An acceptor in a spherical valence band

The Luttinger parameters are γ₁ = 1 and γ₂ = γ₃ = 0.4. With spin-3/2 matrices J, in effective atomic units, H = p² − 0.4(p·J)² − 1/r. Enclose E, the lowest level with total angular momentum F = 5/2 and even parity, in the 3D continuum.

Bounds are rounded outwards (lower ones down, upper ones up), and each ε up to which W ≥ 0 is proved is rounded down. Gaps and percentages come from the printed numbers.

The bands' inverse masses are 0.2 and 1.8. The kinetic energy is ½p·Gp for a 12×12 matrix G, whose symmetric choice has eigenvalues −0.6 (×4), 1.4 (×6) and 3 (×2). The momenta commute, so 0.8iε_abc J_c can be added to G_ab for free, which makes them 0.2 (×10) and 5 (×2).

The kinetic energy is at least 0.1p², and the sector's lowest Coulomb level has n = 3, so E ≥ −1/(2·0.2·3²) ≥ −0.2778. From above, the trial function r² e^(−λr) with nℓ = 3d has ⟨H⟩ = (3/14)λ² − (1/3)λ, and λ = 0.78 gives E ≤ −0.1296.

To prove E ≥ ε, show that H − ε has no negative eigenvalue. For a share t of the kinetic energy, write H − ε = [t(p² + λ²)/2 − 1/r] + W. The bracket is diagonal in the Sturmians, which are Coulomb functions with the common exponent λ and ⟨1/r⟩ = 1. Its entries are tλn − 1, with n = radial nodes + ℓ + 1, so only the first few are negative. W is a sum of squares ‖Xψ‖². Projecting each Xψ on a few Sturmians can only lower it, and leaves a finite matrix (Bazley–Fox).

Take t = 0.19, λ = 1.65 and ε = −0.2587, so that W = ½p·(G − 0.19)p + 0.0000625. Drop the last term, which is positive. Let c₁ to c₈ be ψ's coefficients on (nℓ) = 3d, 4d, 5d, 5g, 6d, 6g, 7d, 7g. The bracket is nonnegative on all others, and on these it gives
  −0.0595c₁² + 0.254c₂² + 0.5675c₃² + 0.5675c₄² + 0.881c₅² + 0.881c₆² + 1.1945c₇² + 1.1945c₈².
Projected on n ≤ 6, the term in p·(G − t)p adds
  0.5856(c₁ + 0.3846c₂ − 0.06310c₃ + 3.012c₄ − 0.1236c₅ + 1.143c₆ − 0.06182c₇ + 0.4468c₈)²
  + 0.6490(c₂ + 0.4033c₃ − 0.1577c₄ − 0.3215c₅ + 2.972c₆ − 0.1607c₇ + 1.161c₈)²
  + 0.5940(c₃ − 0.3911c₄ + 0.01456c₅ − 0.008824c₆ − 0.3985c₇ + 2.880c₈)²
  + 0.2765(c₄ + 0.2922c₆ − 0.01025c₈)²
  + 0.02106(c₅ − 0.6059c₆ + (2/3)c₇ − 1.421c₈)²
  + 0.2829(c₆ + (√22/11)c₈)²
  + 0.008250(c₇)²
  + 0.2299(c₈)².
The sum has the diagonal 0.526, 0.990, 1.27, 6.26, 0.978, 7.69, 1.33, 7.44. Eliminating c₈ down to c₁ gives the pivots 7.44, 1.23, 6.74, 0.911, 5.78, 0.704, 0.364, 0.019. With no negative pivots, E ≥ −0.2587.

Now every square is projected on n ≤ N + 1. The upper bound is Rayleigh–Ritz's on n ≤ N, with its own λ, and both are checked in interval arithmetic.
N | functions | λ | t | lower | upper | gap/binding | seconds, given λ
3 | 1 | 1.6 | 0.196 | −0.252 | −0.12 | 0.53 | 0.1
4 | 2 | 1.6 | 0.1958 | −0.251 | −0.12 | 0.52 | 0.1
5 | 4 | 1.6 | 0.195 | −0.24979 | −0.2475 | 0.0092 | 0.1
7 | 8 | 1.6 | 0.195 | −0.249649 | −0.24938 | 0.0011 | 0.1
9 | 12 | 1.6 | 0.195 | −0.2496278 | −0.249572 | 2.2e-4 | 0.1
12 | 18 | 1.6 | 0.195 | −0.2496221 | −0.2496163 | 2.3e-5 | 0.2
16 | 26 | 1.6 | 0.195 | −0.24962085 | −0.24962030 | 2.2e-6 | 0.1
22 | 38 | 1.6 | 0.195 | −0.249620628 | −0.249620582 | 1.8e-7 | 0.2
The binding energy obeys 0.249620582 ≤ −E ≤ 0.249620628, and relative gaps use its lower end. The earlier lower bounds fall short of the best upper one by 11% (heaviest mass) and 3.6% (the worked projection).

At N = 12 and λ = 1.6, a small t leaves more Sturmians with tλn < 1, and a large t makes W ≥ 0 fail sooner:
t | 1/(tλ) | W ≥ 0 is proved up to ε = | lower
0.02 | 31.3 | −0.0256 | none found
0.05 | 12.5 | −0.0640 | −0.249646
0.1 | 6.25 | −0.1280 | −0.249634
0.19 | 3.29 | −0.2432 | −0.2496226
0.195 | 3.21 | −0.2496 | −0.2496221

The best Ritz function's moments (uncertified), with the first trial's in brackets, are ⟨1/r⟩ ≈ 0.499 (0.260), ⟨r⟩ ≈ 2.38 (4.49) and ⟨p²⟩ ≈ 2.47 (0.608). The weights of ℓ = 2 and 4 are 0.8872 and 0.1128.

Other levels, bounded the same way:
sector | level | lower | upper | level − E ≥ | ≤
F = 3/2, even | 1 | −1.29016 | −1.29009 | −1.04054 | −1.04046
F = 3/2, odd | 1 | −0.57118 | −0.57116 | −0.32156 | −0.32153
F = 5/2, odd | 1 | −0.32865 | −0.32864 | −0.07903 | −0.07901

Varying a factor on γ₂ and γ₃:
factor | binding at least | at most
0.3 | 0.06948 | 0.06949
0.6 | 0.09854 | 0.09855
0.9 | 0.17929 | 0.17930
1 | 0.24962 | 0.24963